Heat-bath dynamics of sequences of 3 letters with forbidden neighbours

Each site of an infinite chain holds one of a, b, c. There may be no string bb, bc, ca or cc. A configuration's weight has a factor 2 for each a and 2 for each c. At rate 1 each site is redrawn given all the others. Bound the generator's gap Δ in equilibrium.

All bounds are rounded outwards (lower ones down, upper ones up). The percentage width comes from the printed bounds, as does the percentage after “at least”, which is rounded down.

Minus the generator is H = Σhᵢ, with projectors hᵢ = 1 − (conditional average over site i). In each context, with a dot for that site, the odds of a:b:c are
2:1:0 in a·a
1:0:1 in a·b
Elsewhere its value is forced.
The moves connect all fillings of 3 or more sites, so only constants are invariant.

On 2 free sites (in parentheses) between fixed ones, the nonzero blocks of H are
a(aa,ab,ba,cb)a: [[4,−2,−2,0], [−4,7,0,−3], [−4,0,4,0], [0,−3,0,3]]/6, eigenvalues 0, 1/3, 1, 5/3
a(aa,ac,ba)b: [[5,−3,−2], [−3,3,0], [−4,0,4]]/6, characteristic polynomial x(6x² − 12x + 5), eigenvalues 0, (6 − √6)/6, (6 + √6)/6
a(aa,ba)c (and 2 more with this spectrum): [[1,−1], [−2,2]]/3, eigenvalues 0, 1

A short certificate, checked exactly, is M = 0.57{h₁,h₂} + 0.43{h₂,h₃} + {h₁,h₃} + ΣᵢΣ_P aᵢ(P) Pᵢ ≥ 0, where h = ΣP, with one projector P for each context:
context | a₁, a₂, a₃ | 1 − Σa
a·a | 0.16, 0.55, 0.21 | 0.08
a·b | 0.4, 0.37, 0.15 | 0.08
The anticommutators have total weight 1 at each distance up to 2, as in H², and farther terms commute and have products ≥ 0. So the translates of M add up to at most H² − 0.08H, and Δ ≥ 0.08.

The transfer matrix on a, b, c is [[2,1,2], [2,0,0], [0,1,0]]. From x³ − 2x² − 2x − 4 = 0 its top eigenvalue is 3.074, with left vector (1, 0.5370, 0.6506) and right (1, 0.6506, 0.2117). Unrounded, these give P(aa) = 0.438, P(ab) = 0.142, P(ac) = 0.0926, P(ba) = 0.235, P(cb) = 0.0926, which add up to 1 before rounding.

Upper bounds. A test function Σₓe^(ikx)uₓ gives Δ ≤ f/S, its Dirichlet form over its variance, per site. Below, [w] is 1 where the string w occurs and 0 elsewhere. For u = [b] − [c] at k = π, f sums probability × rate × |change|² over one direction of each move that contributes: (c→a) 0.0926 × 1/2 × 1; a(b→a) 0.142 × 2/3 × 1. S is the Fourier sum of the covariances at all distances, and both come from unrounded values. The best few distinct bounds from each length of string, with k the best multiple of π/2 or π/3 for each u:
u | mean | covariance at distance 0, 1, … | k | S | f | Δ ≤
[b] | 0.235 | 0.180, −0.0552, −0.00547 | 2π/3 | 0.264 | 0.0949 | 0.360
[c] | 0.0926 | 0.0840, −0.00858, −0.00858 | 2π/3 | 0.11076 | 0.046303 | 0.419
[a] − [b] | 0.438 | 0.716, −0.131, −0.0528 | 2π/3 | 0.98580 | 0.42585 | 0.432
[b] − [c] | 0.142 | 0.307, −0.113, −0.00289 | π | 0.486 | 0.141 | 0.291
[ac] | 0.0926 | 0.0840, −0.00858, −0.00858 | 2π/3 | 0.11076 | 0.046303 | 0.419
[ba] | 0.235 | 0.180, −0.0552, −0.00547 | 2π/3 | 0.264 | 0.0949 | 0.360
[acb] | 0.0926 | 0.0840, −0.00858, −0.00858 | 2π/3 | 0.11076 | 0.046303 | 0.419
[baa] | 0.153 | 0.129, −0.0234, −0.0234 | π | 0.1435 | 0.06793 | 0.474
Optimizing u on 2, 3, 4, 5, 6 sites (2, 4, 8, 14, 26 parameters, 0.04 s) gives Δ ≤ 0.225, 0.2076, 0.20599, 0.205732, 0.205693 at k = 11π/16.

Lower bounds. Let εₘ be the least nonzero level of m consecutive terms with the worst fixed boundary. Terms more than 1 apart commute, so their products are ≥ 0, and ‖h‖ ≤ 1. Squaring the block and adding its translates, as Knabe did, then gives Δ ≥ (mεₘ − 1)/(m − 1). Gosset and Mozgunov's weights j(m + 1 − j) on the terms give (275/288)(ε₉ − 3/55) at m = 9. More flexibly, a semidefinite program makes Σᵢⱼhᵢhⱼ/(m − |i − j|) − γΣhᵢ/m + Y⊗1 − 1⊗Y ≥ 0 on the block, where Y acts on the excited states of m − 1 terms, within each class of strings that they connect. Over all translates Y cancels and only distant products are missing, so H² ≥ γH and Δ ≥ γ.
m | largest matrix | εₘ ≥ | that boundary | Knabe | Gosset–Mozgunov | unknowns in Y | γ | seconds
2 | 4 | 1/3 | a…a | none | none | 2 | fails (≈ −0.13) | 0.01
3 | 7 | 0.2369 | a…a | none | none | 12 | 0.149 | 0.03
4 | 13 | 0.2294 | a…b | none | 0.035 | 54 | 0.193 | 0.08
5 | 24 | 0.2267 | a…b | 0.0333 | 0.0917 | 206 | 0.2008 | 0.1
6 | 44 | 0.2191 | a…a | 0.0629 | 0.116 | 740 | 0.20480 | 0.4
7 | 81 | 0.2159 | a…b | 0.0852 | 0.132 | 2586 | 0.20552 | 5
8 | 149 | 0.2154 | a…b | 0.103 | 0.144 | 8896 | 0.205637 | 133
9 | 274 | 0.2133 | a…a | 0.114 | 0.151 | – | not run | 0.2

What mattered at m = 6. Each version of that inequality is limited by a worst block state (uncertified), whose products at distance 0, 1, … add up to about the best γ, in units of its energy. With Y = 0 it has 15, 33, 19, 12, 15, 6% of its energy on successive terms, whereas Y forces equal shares.
version | % of its energy in the leading contexts | products by distance | γ
Y = 0 | a·a: 61, a·b: 39 | 1.0000, −0.9779, 0.0518, 0.0023, 0.0002, ≈0 | 0.0764
no products beyond distance 1 | a·a: 62, a·b: 38 | 1.0000, −0.9226 | 0.0774
full | a·a: 59, a·b: 41 | 1.000, −0.855, 0.053, 0.006, 0.001, 0.0001 | 0.20480

So 0.205637 ≤ Δ ≤ 0.205693, a width of 0.027% of the upper bound. The level ε₉ exceeds Δ by at least 3.6%.